The low levels of He₂H₆⁹⁺ as a piece of the diamond lattice

Nuclei 1–8, of charges 1, 1, 2, 1, 1, 1, 2, 1, are fixed at (0,1,3), (1,0,2), (1,2,0), (2,1,1), (3,2,2), (4,1,3), (4,3,1) and (5,0,2), in units of 0.8/√3. An electron in ℝ³, at distances r₁, …, r₈ from them, has H = −½Δ − 1/r₁ − 1/r₂ − 2/r₃ − 1/r₄ − 1/r₅ − 1/r₆ − 2/r₇ − 1/r₈ in atomic units. Which levels lie below −4.805, and in what order?

Bounds are rounded outwards (lower ones down, upper ones up). Gaps come from the printed bounds.

The point group C₂ makes the sites within {1,8}, {2,6}, {3,7} and {4,5} equivalent. Its 2 symmetry sectors are named here by a function that belongs to each, about the centroid, (s) being the invariant one. The second level of (s) is called 2(s). One s orbital on each of the 8 sites spans 4×(s) and 4×(x), and the 24 p orbitals span 12×(s) and 12×(x).

The table gives the distances Rᵢⱼ and, from their unrounded values, the potential of the other charges Zⱼ and ⟨H⟩ (rounded up) in each nucleus's own 1s orbital.
site | to 1 | to 2 | to 3 | to 4 | to 5 | to 6 | to 7 | to 8 | Σ Zⱼ/Rᵢⱼ | 1s energy
1 | 0 | 0.8 | 1.53 | 1.31 | 1.53 | 1.85 | 2.26 | 2.4 | 5.82 | −5.41
2 | 0.8 | 0 | 1.31 | 0.8 | 1.31 | 1.53 | 2.01 | 1.85 | 6.98 | −6.01
3 | 1.53 | 1.31 | 0 | 0.8 | 1.31 | 2.01 | 1.53 | 2.26 | 5.68 | −7.49
4 | 1.31 | 0.8 | 0.8 | 0 | 0.8 | 1.31 | 1.31 | 1.53 | 8.71 | −6.80

By Birman–Schwinger, the levels below −(3.1)²/2 are as many as the eigenvalues above 3.1 of Σ ZᵢPᵢₙ/n, where Zᵢ is site i's charge and Pᵢₙ projects on its shell n of Sturmians (hydrogen orbitals with exponent 3.1) in the inner product of −½Δ + 4.805. Past shell N, replacing 1/n by 0 can only lower that count, and by 1/(N+1) only raise it. The larger count is finite once 10/(N+1) < 3.1, from N = 3 on. Interval arithmetic gives these numbers of levels in each sector, and of states in all:
N | (s) | (x) | states | time
2 | ≥1 | ≥0 | ≥1 | 7 ms
3 | 1–6 | 1–6 | 2–12 | 20 ms
4 | 2–4 | 2–3 | 4–7 | 30 ms
6 | 3 | 3 | 6 | 0.1 s
So exactly 6 states, not counting spin, lie below −4.805.

Moving the exponent from 3.1 until a count changes encloses each level E.
level | N=4 (0.2 s) | N=6 (0.4 s) | N=8 (2.3 s) | functions | last gap/(−E)
1(s) | [−9.05, −8.38] | [−8.94, −8.83] | [−8.913, −8.870] | 816 | 0.5%
2(s) | [−7.05, −5.85] | [−6.80, −6.57] | [−6.750, −6.672] | 816 | 1%
3(s) | [−5.61, −4.11] | [−5.34, −5.11] | [−5.294, −5.231] | 816 | 1%
1(x) | [−7.84, −6.33] | [−7.53, −7.27] | [−7.476, −7.378] | 816 | 1%
2(x) | [−6.17, −5.24] | [−5.92, −5.78] | [−5.888, −5.849] | 816 | 0.7%
3(x) | [−5.82, −3.99] | [−5.61, −5.28] | [−5.553, −5.455] | 816 | 2%
Of 9 pairs of levels in different sectors, these columns order 5, 8 and 9. N = 8 proves 1(s) < 1(x) < 2(s) < 2(x) < 3(x) < 3(s).

The first excitation, to 1(x), costs between 1.39 and 1.54.

With all lengths times 2, N = 8 gives 1(s) in [−5.27, −5.05], 1(x) in [−5.10, −4.68], 2(s) in [−4.60, −4.27], 2(x) in [−4.10, −3.88], 3(x) in [−3.722, −3.666] and 3(s) in [−3.83, −3.68]. These enclosures don't show that any pair changes order.